A particle in a wavy disc with the harmonics 2 and 3

A hard wall follows (0.8ρ cos t, ρ sin t), with ρ = 1 + 0.2 cos 2t + 0.05 cos 3t. Bound the lowest eigenvalue λ of the continuum −∇² inside.

Bounds, including those on the sums u and v, are rounded outwards (lower ones down, upper ones up). Percentages come from the printed bounds.

The area is 0.817π, so Faber–Krahn gives λ ≥ 7.078. In polar coordinates, these two sums solve −∇²ψ = k²ψ exactly, for k = 2.67 and 2.72:

u = J₀(2.67r) + 0.26 J₂(2.67r) cos 2θ + 0.32 J₃(2.67r) cos 3θ − 0.58 J₄(2.67r) cos 4θ − 1.5 J₅(2.67r) cos 5θ + 2 J₆(2.67r) cos 6θ + 15 J₇(2.67r) cos 7θ
v = J₀(2.72r) − 0.01 J₁(2.72r) cos θ + 0.28 J₂(2.72r) cos 2θ + 0.32 J₃(2.72r) cos 3θ − 0.57 J₄(2.72r) cos 4θ − 1.4 J₅(2.72r) cos 5θ + 1.9 J₆(2.72r) cos 6θ + 13 J₇(2.72r) cos 7θ

Along the part of the wall that symmetry doesn't repeat, with each term rounded to four decimals and left out if that gives zero:

t | r, θ | u on the wall | v on the wall
0° | 1.000, 0.0° | −0.1291 + 0.1213 + 0.0795 − 0.0531 − 0.0391 + 0.0121 + 0.0179 = 0.0095 | −0.1512 − 0.0044 + 0.1320 + 0.0825 − 0.0554 − 0.0396 + 0.0128 + 0.0176 = −0.0057
15° | 0.985, 18.5° | −0.1107 + 0.0960 + 0.0436 − 0.0139 + 0.0017 − 0.0040 − 0.0104 = 0.0023 | −0.1331 − 0.0042 + 0.1045 + 0.0453 − 0.0145 + 0.0017 − 0.0042 − 0.0101 = −0.0146
30° | 0.940, 35.8° | −0.0530 + 0.0366 − 0.0210 + 0.0347 + 0.0297 − 0.0071 − 0.0039 = 0.0160 | −0.0760 − 0.0039 + 0.0400 − 0.0218 + 0.0363 + 0.0301 − 0.0074 − 0.0039 = −0.0066
45° | 0.874, 51.3° | 0.0382 − 0.0239 − 0.0534 + 0.0306 + 0.0049 + 0.0035 + 0.0074 = 0.0073 | 0.0151 − 0.0033 − 0.0262 − 0.0557 + 0.0320 + 0.0050 + 0.0037 + 0.0072 = −0.0222
60° | 0.811, 65.2° | 0.1299 − 0.0654 − 0.0482 + 0.0042 − 0.0126 + 0.0032 − 0.0005 = 0.0106 | 0.1073 − 0.0023 − 0.0719 − 0.0503 + 0.0044 − 0.0128 + 0.0034 − 0.0005 = −0.0227
75° | 0.782, 77.9° | 0.1737 − 0.0882 − 0.0271 − 0.0153 − 0.0112 − 0.0009 − 0.0035 = 0.0275 | 0.1515 − 0.0012 − 0.0971 − 0.0284 − 0.0160 − 0.0114 − 0.0010 − 0.0034 = −0.0070
90° | 0.800, 90.0° | 0.1462 − 0.0994 − 0.0249 − 0.0035 = 0.0184 | 0.1237 − 0.1093 − 0.0261 − 0.0037 = −0.0154
105° | 0.852, 102.1° | 0.0696 − 0.0970 + 0.0332 − 0.0206 + 0.0166 − 0.0015 + 0.0062 = 0.0065 | 0.0466 + 0.0011 − 0.1065 + 0.0347 − 0.0216 + 0.0169 − 0.0016 + 0.0061 = −0.0243
120° | 0.906, 114.8° | −0.0077 − 0.0732 + 0.0622 + 0.0061 + 0.0210 + 0.0060 + 0.0011 = 0.0155 | −0.0308 + 0.0021 − 0.0801 + 0.0647 + 0.0064 + 0.0213 + 0.0063 + 0.0010 = −0.0091
135° | 0.938, 128.7° | −0.0500 − 0.0255 + 0.0625 + 0.0388 − 0.0068 + 0.0052 − 0.0117 = 0.0125 | −0.0730 + 0.0030 − 0.0278 + 0.0650 + 0.0406 − 0.0069 + 0.0055 − 0.0115 = −0.0051
150° | 0.940, 144.2° | −0.0530 + 0.0366 + 0.0210 + 0.0347 − 0.0297 − 0.0071 + 0.0039 = 0.0064 | −0.0760 + 0.0039 + 0.0400 + 0.0218 + 0.0363 − 0.0301 − 0.0074 + 0.0039 = −0.0076
165° | 0.927, 161.5° | −0.0363 + 0.0919 − 0.0384 − 0.0114 − 0.0013 − 0.0029 + 0.0070 = 0.0086 | −0.0593 + 0.0047 + 0.1004 − 0.0400 − 0.0119 − 0.0013 − 0.0030 + 0.0068 = −0.0036
180° | 0.920, 180.0° | −0.0265 + 0.1143 − 0.0667 − 0.0403 + 0.0270 + 0.0077 − 0.0104 = 0.0051 | −0.0496 + 0.0050 + 0.1250 − 0.0695 − 0.0422 + 0.0274 + 0.0081 − 0.0102 = −0.0060

A fine grid with a bound on the second derivative proves u ≥ 0.0021 and v ≤ −0.0035 on the whole wall. As v(0) = 1, a nodal domain of v lies inside, so λ ≤ 2.72² = 7.3984. If u were negative somewhere inside, that nodal domain would have the level 2.67², and so by Faber–Krahn an area of at least 0.8112π. For r ≤ 0.1, |Jₘ(x)| ≤ (x/2)ᵐ/m! gives u ≥ J₀(0.267) − 0.003 > 0. The remaining area 0.807π is too small. So u is positive, and by Barta λ ≥ 2.67² = 7.1289. Linear programs for the coefficients, which must leave a margin for the gaps in the grid, give:

highest order | lower | upper | gap/upper | time
0 | 5.78 | 9.47 | 39% | 0.1 s
1 | 6.17 | 9.07 | 32% | 0.3 s
2 | 6.47 | 8.04 | 20% | 0.3 s
4 | 6.97 | 7.54 | 7.6% | 0.5 s
7 | 7.18 | 7.34 | 2.2% | 0.6 s
11 | 7.236 | 7.284 | 0.66% | 0.9 s
17 | 7.253 | 7.267 | 0.19% | 1.3 s

The best lower bound, 7.253, beats Faber–Krahn by 2.5%.